H₂⁺ at a bond length of 1 in a spheroidal cavity: finding a lower bound with a short, complete proof

An electron moves around two fixed nuclei on the z axis: A, of charge 1, at z = −0.5, and B, of charge 1, at z = 0.5. Its distances are a from A and b from B. A hard wall confines it to a + b ≤ 3. E is the ground-state energy. In atomic units, without the constant Coulomb energy between A and B,
  H = −∇²/2 + V, with V = −1/a − 1/b.
A large variational calculation gives a computed E, which guides the searches but is not used in the proofs. The task is to prove a lower bound without a basis set, and to find an upper bound.

Use the prolate spheroidal coordinates λ = a + b and μ = a − b, and let p = λ² − μ², so that 1 ≤ λ ≤ 3, −1 ≤ μ ≤ 1 and V = −4λ/p. The lowest state is unique and has no nodes, so it is a function of λ and μ that is even in μ. With Δ = ∇²,
  |∇λ|² = 4(λ² − 1)/p, |∇μ|² = 4(1 − μ²)/p, ∇λ·∇μ = 0, Δλ = 8λ/p, Δμ = −8μ/p.

The local energy of φ = exp(−S) is
  W = Hφ/φ = V + ΔS/2 − |∇S|²/2.
For any state ψ of this form, integration by parts gives ⟨ψ|H − W|ψ⟩ = ∫|∇ψ − ψ∇φ/φ|²/2 ≥ 0, so E ≥ inf W (Barta's inequality). Here S must be finite inside the region. It may have cusps, but no kink across a surface, which would add a delta function to W. To be checked by hand, the proof must be short, so allow at most 25 terms in the numerator of W minus a constant, as one fraction in λ and μ. Limits are for ε → 0⁺. Proved bounds are rounded outwards.

A beam search adds simple terms to S one at a time, within that limit, with constants sized from the variational calculation. At each step it keeps up to three forms of S, judged by their gap to the computed E and the length of the numerator, and in all it tries about 100. The steps below retrace the start of the winning form, and show in hindsight that all but the last fall short of the final bound. Each new term is compared with others that are picked afterwards, from those that do clearly worse, or from the best few of those that are too long for the search.

Start with S = αλ + β ln(3 − λ), for which
  W = 4(α − 1)λ/p − 4βλ/(p(3 − λ)) − 2β(λ² − 1)/(p(3 − λ)²) − 2(α − β/(3 − λ))²(λ² − 1)/p.
A search over simple configurations finds a few that bound inf W from above.
  At λ = 1 + ε, μ = 1 (at B), εW tends to C₁ = 2α − β − 2, which must not be negative.
  At λ = 1.5, μ = 1 (on the axis, 0.25 from B), W is W₁ = −2α² + 8αβ/3 − 8β²/9 + 24α/5 − 184β/45 − 24/5.
  At λ = 2.5, μ = 1 (on the axis, 0.75 from B), W is W₂ = −2α² + 8αβ − 8β² + 40α/21 − 248β/21 − 40/21.
So inf W ≤ 3W₁/4 + W₂/4 + 3C₁/4 = −2α² + 4αβ − 8β²/3 + 1171α/210 − 2843β/420 − 1171/210, which is concave. Whatever the coefficients, that is at most −1.15.

Some candidates for a term γf, with all the coefficients optimized (computed):
  f | terms in the numerator | best γ | inf W
  μ² | 11 | −0.060 | −0.71
  μ⁴ | 17 | −0.035 | −0.83
The winning form has f = μ², for which Δf = 8(1 − 3μ²)/p, so that S = αλ + β ln(3 − λ) + γμ².
The winning form has two more terms, ln(λ) and λ⁴, which raise inf W to about −0.6947 (computed). But no short proof is found beyond this step, so stop here.
This step's optimum has α ≈ 0.400, β ≈ −0.991 and γ ≈ −0.0596, and gives inf W ≈ −0.707. To leave room to round the coefficients, aim for E ≥ −0.708. No short proof of that is found, so settle for E ≥ −0.71.

Round the coefficients to fractions one at a time, optimizing the rest again. Repeat with larger denominators, and keep the shortest proof found. With S = 0.4λ − 0.99 ln(3 − λ) − 0.06μ²,
  p(V + 0.71) = 0.71λ² − 4λ − 0.71μ²
  pΔS/2 = 1.6λ + 3.96λ/(3 − λ) + 1.98(λ² − 1)/(3 − λ)² + 0.72μ² − 0.24
  p|∇S|²/2 = 2(0.4 + 0.99/(3 − λ))²(λ² − 1) + 0.0288μ²(1 − μ²)
The variables separate, as p(W + 0.71) = F + G with
  F = −2.4λ + 0.71λ² + 3.96λ/(3 − λ) + 1.98(λ² − 1)/(3 − λ)² − 2(0.4 + 0.99/(3 − λ))²(λ² − 1)
  G = −0.24 − 0.0188μ² + 0.0288μ⁴
Numerically, F is lowest near λ = 1.41, at 0.2464, and G near μ = 0.57, at −0.2431. As p > 0, it is enough to prove F ≥ 0.245 and G ≥ −0.245.
Clearing the denominators of F,
  N = 2500(3 − λ)²(F − 0.245) = 13518 − 29385λ + 23232λ² − 7890λ³ + 975λ⁴
Put λ = 1 + 2v, with 0 ≤ v ≤ 1. Then
  N = 450 − 5382v + 21648v² − 31920v³ + 15600v⁴
    Its terms come closest to cancelling near v = 0.82, so try simple squares, including some that are small there, and choose among them by linear programming:
    = 23(4 − 25v + 25v²)² + 159(1 − 5v + 4v²)²/2 + 47v²(1 − v²) + 5/2 + 13v + 5v²/2 + 10v³
Clearing the denominators of G,
  M = 5000(0.245 + G) = 25 − 94μ² + 144μ⁴
Using the symmetry, put μ = 1 − v, with 0 ≤ v ≤ 1. Then
  M = 75 − 388v + 770v² − 576v³ + 144v⁴
Rounding each coefficient down gives M ≥ 5R, where
  R = 15 − 78v + 154v² − 116v³ + 28v⁴ = 9(1 − 3v + 2v²)² + 14v³(1 − v) + 6(1 − v)⁴ + v² + 2v³
In the final forms, every term is a product of squares and of factors that are nonnegative in the allowed ranges, so W ≥ −0.71 everywhere, and E ≥ −0.71.

For an upper bound, try ψ = P, with P equal to (3 − λ) times a polynomial. With the parameters optimized (computed), a constant polynomial gives −0.4839. Add up to three more terms, one at a time, for as long as each closes at least 5% of the gap to the computed E and leaves the working short.
For the first of them, seven candidates are tried. The best, and a few of those that do clearly worse, would give:
  λ: −0.6860
  λμ²: −0.4975
  λ²: −0.6666
Keep λ.
The other six are tried for the next term, and are listed in the same way:
  μ²: −0.6880
  λμ²: −0.6874
  λ³: −0.6906
  λ²: −0.6907
  μ⁴: −0.6875
Keep λ².
The other five are tried for the next term, and are listed in the same way:
  μ⁴: −0.6922
  μ²: −0.6927
  λμ²: −0.6921
Keep μ².

Take S = 0 and P = (127 − 44λ + 5λ² + 4μ²)(3 − λ). By the variational principle E ≤ ⟨WP² + |∇P|²/2⟩/⟨P²⟩, where ⟨X⟩ is the mean of X over the allowed region. Here
  W = V + ΔS/2 − |∇S|²/2 = −4λ/p
  P² = 145161 − 197358λ + 112039λ² + 9144μ² − 34372λ³ − 9264λμ² + 6071λ⁴ + 3488λ²μ² + 144μ⁴ − 590λ⁵ − 592λ³μ² − 96λμ⁴ + 25λ⁶ + 40λ⁴μ² + 16λ²μ⁴
  |∇P|²/2 = (−2(67081 + 1496μ² + 592μ⁴) + 8λ(15281 + 140μ² + 96μ⁴) + 6λ²(15129 + 672μ² − 16μ⁴) − 1888λ³(61 + μ²) + 2λ⁴(21469 + 120μ²) − 7080λ⁵ + 450λ⁶)/p
The volume element is proportional to λ² − μ², with μ from 0 to 1 and λ from 1 to 3. Every integrand is then a polynomial.
With the exact means, ⟨P²⟩ ≈ 3236.8 and ⟨WP² + |∇P|²/2⟩ ≈ −2242.0, which proves E ≤ −0.6926.

Together, −0.71 ≤ E ≤ −0.6926, a window of 0.0174.